Delsarte–Yudin bounds for 20 particles on the sphere S² with the soft-core repulsion 1/(1 + (r/0.8)⁶)

N = 20 classical particles lie on the unit sphere in ℝ³, and r is the chord between two. The energy E sums 1/(1 + (r/0.8)⁶) over all 190 pairs, and E₀ is its minimum. Particles may coincide.

Bounds are rounded outwards (lower ones down, upper ones up). Gaps and the slack on the trial come from the printed bounds.

Write 1/(1 + (r/0.8)⁶) as f(t), with t = x·y = 1 − r²/2. The zonal polynomials of S² are P₁ = t, P₂ = (3t² − 1)/2, P₃ = (5t³ − 3t)/2, P₄ = (35t⁴ − 30t² + 3)/8, P₅ = (63t⁵ − 70t³ + 15t)/8, … By the addition theorem, each structure factor S_k = 1 + (1/10) Σ_pairs P_k(t) is a sum of squares. For h = Σ c_k P_k,
E = 200 c₀ − 10 h(1) + Σ_pairs (f − h) + 10 Σ_(k≥1) c_k S_k,
so E₀ ≥ 200 c₀ − 10 h(1) if h ≤ f and c₁, c₂, … ≥ 0. Numerically f = 0.191 + 0.413 P₁ + 0.377 P₂ + 0.197 P₃ + 0.0199 P₄ − 0.0777 P₅ − 0.0919 P₆ − 0.0587 P₇ + … The negative P₅ term rules out h = f.

Linear programs find h, and interval arithmetic proves h ≤ f. The dual optimum (uncertified) gives a particle w partners at each contact point t, and its first negative S_k shows the least degree worth trying next.
degree | t (w) with w ≥ 0.01 | f(t) | lower bound | next S_k ≤ −0.002 (k ≤ 30) | seconds
1 | −0.053 (19) | 0.027 | 5.1 | S₂ = −8.4 | 0.04
2 | −1 (4.7), 0.259 (14.3) | 0.004, 0.075 | 10.8 | S₃ = −8.6 | 0.06
3 | −0.611 (9.2), 0.468 (9.7), 1 (0.11) | 0.008, 0.179, 1 | 19.09 | S₄ = −5.0 | 0.04
4 | −1 (1.3), −0.52 (7.8), 0.385 (9), 1 (0.91) | 0.004, 0.009, 0.123, 1 | 20.939 | S₇ = −1.9 | 0.04
7 | −0.95 (1.8), −0.492 (7.4), 0.39 (8.9), 1 (0.9) | 0.004, 0.01, 0.126, 1 | 20.979 | S₈ = −1.5 | 0.05
9 | −0.995 (1.1), −0.696 (3), −0.422 (5.3), 0.392 (8.8), 1 (0.9) | 0.004, 0.007, 0.011, 0.127, 1 | 21.021 | S₁₄ = −0.56 | 0.07
14 | −1 (0.94), −0.902 (0.2), −0.687 (2.9), −0.42 (5.2), 0.392 (8.8), 1 (0.9) | 0.004, 0.005, 0.007, 0.011, 0.127, 1 | 21.021 | S₂₃ = −0.030 | 0.08
23 | −1 (0.94), −0.898 (0.2), −0.687 (2.9), −0.42 (5.2), 0.392 (8.8), 1 (0.9) | 0.004, 0.005, 0.007, 0.011, 0.127, 1 | 21.021 | – | 0.1

The best of 300 descents puts the particles on 10 sites, to within r = 0.02: 10 sites holding 2. Pairs of sites lie at t = −1 (×1), −0.761 (×8), −0.635 (×4), −0.427 (×8), 0.182 (×8), 0.396 (×8), 0.427 (×8). Its S_k start 0, 0.0071, 0, 0.096, 5.1, 4.1, 0.37. Its verified energy gives 21.021 ≤ E₀ ≤ 21.380. Random positions average 36.37, so the correlation energy (the amount that the upper bound saves) is 14.99. Relative to the correlation energy, the gap is 109% at degree 1, 71% at 2, 15% at 3, 2.9% at 4, 2.7% at 7, 2.4% at 9, 2.4% at 14 and 2.4% at 23.

A short certificate is exactly
h = 0.15486 + 0.3313 P₁ + 0.3005 P₂ + 0.1643 P₃ + 0.0465 P₄ + 0.0025 P₇,
with h ≤ f proved on 23 subintervals. It has h(1) = 0.99996 against f(1) = 1, so E₀ ≥ 20.972. Its slack on the trial is 0.408. From unrounded values, the S_k supply 18.5% of that, including S₂ (5.3%), S₄ (10.9%) and S₇ (2.3%). The table shares out the rest, assigning the trial's pairs to the nearest local minimum of f − h.
t | P₁, P₂, P₃, P₄, P₇ | f | h | pairs | share of slack
−0.954 | −0.954, 0.865, −0.74, 0.586, −0.064 | 0.00437 | 0.00435 | 36 | 8.4%
−0.492 | −0.492, −0.137, 0.44, −0.276, −0.207 | 0.00977 | 0.00969 | 48 | 4.9%
0.39 | 0.39, −0.272, −0.437, −0.094, −0.039 | 0.12615 | 0.12615 | 96 | 68.1%
1 | 1, 1, 1, 1, 1 | 1.00000 | 0.99996 | 10 | 0.1%

The same h gives E₀ ≥ 0.07743N² − 0.49998N for every N.
N | lower | trial's sites × occupancy | upper
18 | 16.087 | 8×2 + 2×1 | 16.597
19 | 18.452 | 9×2 + 1×1 | 18.912
20 | 20.972 | 10×2 | 21.380
21 | 23.647 | 10×2 + 1×1 | 24.370
22 | 26.476 | 10×2 + 2×1 | 27.098

Must particles come close? If all pairs have r ≥ r₀, h ≤ f is only needed there, and degree 30 gives E ≥ 21.057 for r₀ = 0.05, E ≥ 21.167 for r₀ = 0.1 and E ≥ 21.669 for r₀ = 0.2. The last exceeds the upper bound, so every ground state has a pair with r < 0.2.